Building a superpotential for a power-law potential, one function at a time

In the continuum in three dimensions, H = −∇² + V(r) (ħ = 1, mass ½), with V(r) = r^(1/4). Bound the lowest level E with ℓ = 0 and with ℓ = 1 by factorizing H. Errors are relative to the kinetic energy.

Bounds are rounded outwards (lower ones down, upper ones up). Errors come from the printed numbers, unless stated otherwise.

For ℓ = 0 and any φ(r), let A = d/dr − 1/r + φ. On reduced radial functions H = A†A + L, where L = V + φ′ + 2φ/r − φ², so E ≥ inf L (Barta), as A†A ≥ 0. If the solution of Au = 0 has a finite norm and energy, it gives the upper bound ⟨L⟩. Maximizing inf L is a convex problem. Of 28 candidate terms, each step adds the one that does best and can be rounded and proved in interval arithmetic, with near ties going to the shorter formula. A few of the others, picked by rank, are compared with it, using unrounded and uncertified optima. The tables give each step's bounds, L at a few radii, and the time to round and prove the lower bound. Errors are measured from the middle of the node count's interval.

1. Alone, r^(1/8) leaves an error of 34%. Using r/√(1 + r²) instead would make it 1.1 times as large, and using a constant instead would make it 1.3 times as large. With φ = 0.35r^(1/8), L = 0.74375/r^(7/8) + 0.8775r^(1/4) ≥ 1.436, tightest at r ≈ 2.6. Here u = r exp(−14r^(9/8)/45).
2. Adding r e^(−0.1r) removes 92% of the error. That gain would be 98% as large with r/√(25 + r²), 20% with 1/(5 + r) and under 1% with 1/r. With φ = 0.11r^(1/8) + 0.1182r e^(−0.1r), L = 0.23375/r^(7/8) + 0.9879r^(1/4) + 0.3546e^(−0.1r) − 0.01182r e^(−0.1r) − 0.026004r^(9/8) e^(−0.1r) − 0.01397124r²e^(−0.2r) ≥ 1.4884, tightest at r ≈ 1.6 and 4.7. Here u = r exp(−22r^(9/8)/225 + 11.82e^(−0.1r) + 1.182r e^(−0.1r)).
3. Adding r/√(1 + r²) removes 47% of the error. That gain would be 90% as large with r e^(−0.25r²), 26% with 1/(1 + r) and under 1% with 1/r. With φ = 0.026r^(1/8) + 0.12r e^(−0.1r) + 0.092r/√(1 + r²), φ′ = 0.00325/r^(7/8) + 0.012(10 − r)e^(−0.1r) + 0.092/(1 + r²)^(3/2) and L ≥ 1.4904, tightest at r ≈ 1.7 and 4.1.

A validated node count gives 1.492684 < E < 1.492685, with a kinetic energy near 0.166.
step | lower | error | upper | error | L(0.5) | L(1.8) | L(3.2) | L(5.1) | L(9) | time
1 | 1.436 | 34% | 1.5002 | 4.5% | 2.102 | 1.461 | 1.442 | 1.497 | 1.629 | 10 ms
2 | 1.4884 | 2.6% | 1.49285 | 0.10% | 1.5766 | 1.4888 | 1.4905 | 1.4888 | 1.5339 | 30 ms
3 | 1.4904 | 1.4% | 1.49290 | 0.13% | 1.4945 | 1.4905 | 1.4909 | 1.4918 | 1.5441 | 50 ms

Refitting without one term multiplies the final unrounded error by 28 (r^(1/8)), 25 (r e^(−0.1r)) and 1.9 (r/√(1 + r²)). At step 3 the dual optimum (uncertified), the lowest-energy distribution that these terms can't rule out, puts probabilities 0.009, 0.320 and 0.671 at r ≈ 0.356, 1.54 and 4.28. Its ⟨r⟩ ≈ 3.37 and ⟨V⟩ ≈ 1.33 compare with the true 3.40 and 1.33.

For ℓ = 1, L = V + φ′ + 4φ/r − φ².

1. Alone, r^(1/8) leaves an error of 18%. Using r/√(1 + r²) instead would make it 1.2 times as large, and using a constant instead would make it 1.3 times as large. With φ = 0.35r^(1/8), L = 1.44375/r^(7/8) + 0.8775r^(1/4) ≥ 1.664, tightest at r ≈ 4.7. Here u = r² exp(−14r^(9/8)/45).
2. Adding r e^(−0.05r) removes 94% of the error. That gain would be 99.5% as large with r/√(100 + r²). With φ = 0.135r^(1/8) + 0.0656r e^(−0.05r), L = 0.556875/r^(7/8) + 0.981775r^(1/4) + 0.328e^(−0.05r) − 0.00328r e^(−0.05r) − 0.017712r^(9/8) e^(−0.05r) − 0.00430336r²e^(−0.1r) ≥ 1.6965, tightest at r ≈ 3.7 and 8.6. Here u = r² exp(−0.12r^(9/8) + 26.24e^(−0.05r) + 1.312r e^(−0.05r)).
3. Adding r/(1 + r²) removes 72% of the error. That gain would be 89% as large with r e^(−r). With φ = 0.19r^(1/8) + 0.0548r e^(−0.05r) − 0.1476r/(1 + r²), L = 0.78375/r^(7/8) + 0.9639r^(1/4) + 0.274e^(−0.05r) − 0.00274r e^(−0.05r) − 0.020824r^(9/8) e^(−0.05r) − 0.00300304r²e^(−0.1r) − 0.738/(1 + r²) + 0.056088r^(9/8)/(1 + r²) + 0.01617696r²e^(−0.05r)/(1 + r²) + 0.27341424r²/(1 + r²)² ≥ 1.6979, tightest at r ≈ 2.4 and 6.7.

A validated node count gives 1.6984449 < E < 1.6984450, with a kinetic energy near 0.189.
step | lower | error | upper | error | L(1) | L(3.4) | L(5.3) | L(7.6) | L(10) | time
1 | 1.664 | 18% | 1.7035 | 2.7% | 2.321 | 1.686 | 1.667 | 1.702 | 1.753 | 7 ms
2 | 1.6965 | 1.0% | 1.698490 | 0.024% | 1.8268 | 1.6967 | 1.6975 | 1.6969 | 1.6976 | 30 ms
3 | 1.6979 | 0.29% | 1.698458 | 0.0069% | 1.7182 | 1.69802 | 1.69807 | 1.69810 | 1.70176 | 70 ms

At step 3 the dual optimum (uncertified), the lowest-energy distribution that these terms can't rule out, puts probabilities 0.29 and 0.71 at r ≈ 2.77 and 6.54. Its ⟨r⟩ ≈ 5.45 and ⟨V⟩ ≈ 1.51 compare with the true 5.48 and 1.51.

These factorizations alone put the excitation energy between 0.2050 and 0.2081.